Bounds from closed walks for the Hubbard model on the square lattice with flux π at n = 1

Spin-½ electrons move on an infinite two-dimensional lattice with sites A and B in each cell. Each cell's bonds, with the far end's cell offset in brackets, are of two types:
  α: A–B, B–A(1,0), with t = 1
  β: A–A(0,1), with t = 1; B–B(0,1), with t = −1
Each site has four bonds.

  H = −Σ_bonds t T_ij + Σ_sites U d_i,

with T_ij = Σ_σ (c†_iσ c_jσ + h.c.), n_i = n_i↑ + n_i↓ and d_i = n_i↑ n_i↓. Here U = 6. There is n = 1 electron per site, and e is the ground-state energy per site. What do closed walks prove about e and ⟨d⟩?

Bounds are rounded outwards (lower ones down, upper ones up). Gaps come from the printed bounds, as does the percentage after “at least”, which is rounded down.

The Langer–Mattis bound. The lattice is bipartite, so averaging over particle–hole conjugation makes every ⟨n_iσ⟩ = ½. Then b_iσ = (2n_i,−σ − 1)c_iσ has {b, b†} = 1 and ⟨{c, b†}⟩ = 0, so c and b obey Pauli's principle as two orbitals would. Since d = (c†b + b†c)/4 + n_σ/2, H is quadratic in them apart from U/4 per site, and a level ε of the hopping matrix gives the block [[ε, 0.75], [0.75, 0]] for each spin. Filling the negative levels gives
  e ≥ 1.5 − avg √(ε² + 2.25),
where avg is the mean over that matrix's spectrum. The Fermi sea in a staggered magnetic field ±Δ has ⟨d_i⟩ = ¼ − m_i², m_i being its staggered shift of ⟨n_i↑⟩. With |U|m² ≥ 2Δm − Δ²/|U|,
  e ≤ 1.5 + Δ²/6 − avg √(ε² + Δ²).

At wave vector k the levels solve ε² − 4 − 2 cos k₁ − 2 cos 2k₂ = 0. Let w count the walks of j steps to each site, weighted by the product of their t. Then Σw², averaged over the start, is M_2j = avg ε^2j.
  From A (and likewise B), by j:
    1: 1 on B(−1,0), A(0,−1), B, A(0,1). Σw² = 4.
    2: 4 on A; 1 on A(−1,0), A(0,−2), A(0,2), A(1,0). Σw² = 20.
    3: 5 on B(−1,0), A(0,−1), B, A(0,1); 1 on B(−2,0), B(−1,−2), A(−1,−1), A(−1,1), B(−1,2), A(0,−3), B(0,−2), B(0,2), A(0,3), A(1,−1), B(1,0), A(1,1). Σw² = 112.
    4: 20 on A; 8 on A(−1,0), A(0,−2), A(0,2), A(1,0); 2 on A(−1,−2), A(−1,2), A(1,−2), A(1,2); 1 on A(−2,0), A(0,−4), A(0,4), A(2,0). Σw² = 676.
    5: 28 on 4 sites; 10 on 8 sites; 9 on 4 sites; 2 on 8 sites; 1 on 12 sites. Σw² = 4304.
    6: 112 on A; 57 on 4 sites; 24 on 4 sites; 12 on 4 sites; 3 on 8 sites; 1 on 4 sites. Σw² = 28496.
So M_2 = 4, M_4 = 20, M_6 = 112, M_8 = 676, M_10 = 4304 and M_12 = 28496.

In x = ε², the square root has negative even derivatives and positive odd ones. So Gauss's quadrature overestimates its mean, and Radau's, with an extra node at x = 0, underestimates it.
  One Gauss node, at M_2: e ≥ 1.5 − √(4 + 2.25) ≥ −1.0000.
  One Radau node, at M_4/M_2 = 5 with weight M_2²/M_4 = 0.8, and Δ = 2.3: 1.5 + 529/600 − (0.2) × 2.3 − (0.8)√(5 + 5.29) gives e ≤ −0.6445.
More nodes are zeros of the orthogonal polynomials P_(j+1) = εP_j − a_j P_(j−1), with a_j = 4, 1, 3, 5/3, 7/3, 57/35. Each sum is of weight × square root, and its bound is certified from unrounded values.
  Gauss, to M_6: x² − 8x + 12 = 0 at 2.00000 and 6.00000; 0.50000 × 2.06155 + 0.50000 × 2.87228 ≈ 2.46692, so e ≥ −0.9670.
  Radau, to M_8, Δ = 2.3: 3x² − 29x + 61 = 0 at 3.09328 and 6.57338; 0.08197 × 2.30000 + 0.58463 × 2.89539 + 0.33340 × 3.44433 ≈ 3.02960, so e ≤ −0.6479.
  Gauss, to M_10: x³ − 12x² + 39x − 28 = 0 at 1.00000, 4.00000 and 7.00000; 0.22222 × 1.80278 + 0.55556 × 2.50000 + 0.22222 × 3.04138 ≈ 2.46537, so e ≥ −0.9654.
  Radau, to M_12, Δ = 2.3: 35x³ − 477x² + 1916x − 2139 = 0 at 1.86049, 4.55231 and 7.21576; 0.04441 × 2.30000 + 0.29949 × 2.67404 + 0.48488 × 3.13725 + 0.17122 × 3.53635 ≈ 3.02967, so e ≤ −0.6480.
Walks of 16, 24 or 32 steps give −0.9653 ≤ e ≤ −0.6480, in <0.1 s. By Radau's rule the lower formula is at most −0.9652.

Anderson's bound instead spreads one cell of H − μN over equivalent terms of an operator h on the sites A00 B00 A01 B01 B02 A11, numbered from 1, and takes its lowest level over all particle numbers. Symmetries may change signs of c, so within a type a hopping on a bond of opposite t counts with a minus sign. Sites are named by position, so B10 is site B of cell (1,0). The best weights, at μ = 3, round to
  h = −0.04 T_12 − 1.03 T_34 − 0.93 T_46 − 0.04 T_13 + 1.03 T_24 + 0.93 T_45 − 0.06 d_1 + 0.68 d_2 + 0.68 d_3 + 10.7 d_4 + 0.03 n_1 − 0.34 n_2 − 0.34 n_3 − 5.35 n_4.
With 0, 1, 2, … electrons the lowest levels are about 0.00, −6.01, −7.62, −7.88, −7.987, −7.987, −7.987, −7.987, −7.987, −7.88, −7.62, −6.01, 0.00. The proved minimum gives e ≥ [−7.9872 + 3 × 2]/2 = −0.9936. A separate certificate, not shown, has less rounded coefficients, and its own minimum over all particle numbers gives −0.9925.
Below, U varies, and the best bounds' gap is relative to |upper bound|.
U | Langer–Mattis | cluster | upper bound | gap
1.5 | −1.5836 | −1.6599 | −1.5401 | 2.8%
3 | −1.3245 | −1.3861 | −1.1655 | 14%
6 | −0.9653 | −0.9925 | −0.6480 | 49%
12 | −0.5948 | −0.5488 | −0.3309 | 66%
24 | −0.3226 | −0.2525 | −0.1663 | 52%
The cluster is better at U = 12 and 24. At large U the two formulas tend to −8/|U| and −4/|U|.

At U = 6, a matrix-product state of bond dimension 120 on independent strips improves the upper bound to −0.6904, so at least 13% of the gap between the two 32-step bounds lies on the upper side. Thus −0.9653 ≤ e ≤ −0.6904. The lower bound comes from walks of 32 steps, by a separate certificate that is not shown. Since e is concave in U with slope ⟨d⟩, the chord to U = 24 gives ⟨d⟩ ≥ (−0.2525 + 0.6904)/18 ≥ 0.024, and that to U = 1.5 gives ⟨d⟩ ≤ (−0.6904 + 1.5836)/4.5 ≤ 0.199. Uncertified, the lower formula's slope is 0.093, and the best trial state has 0.105.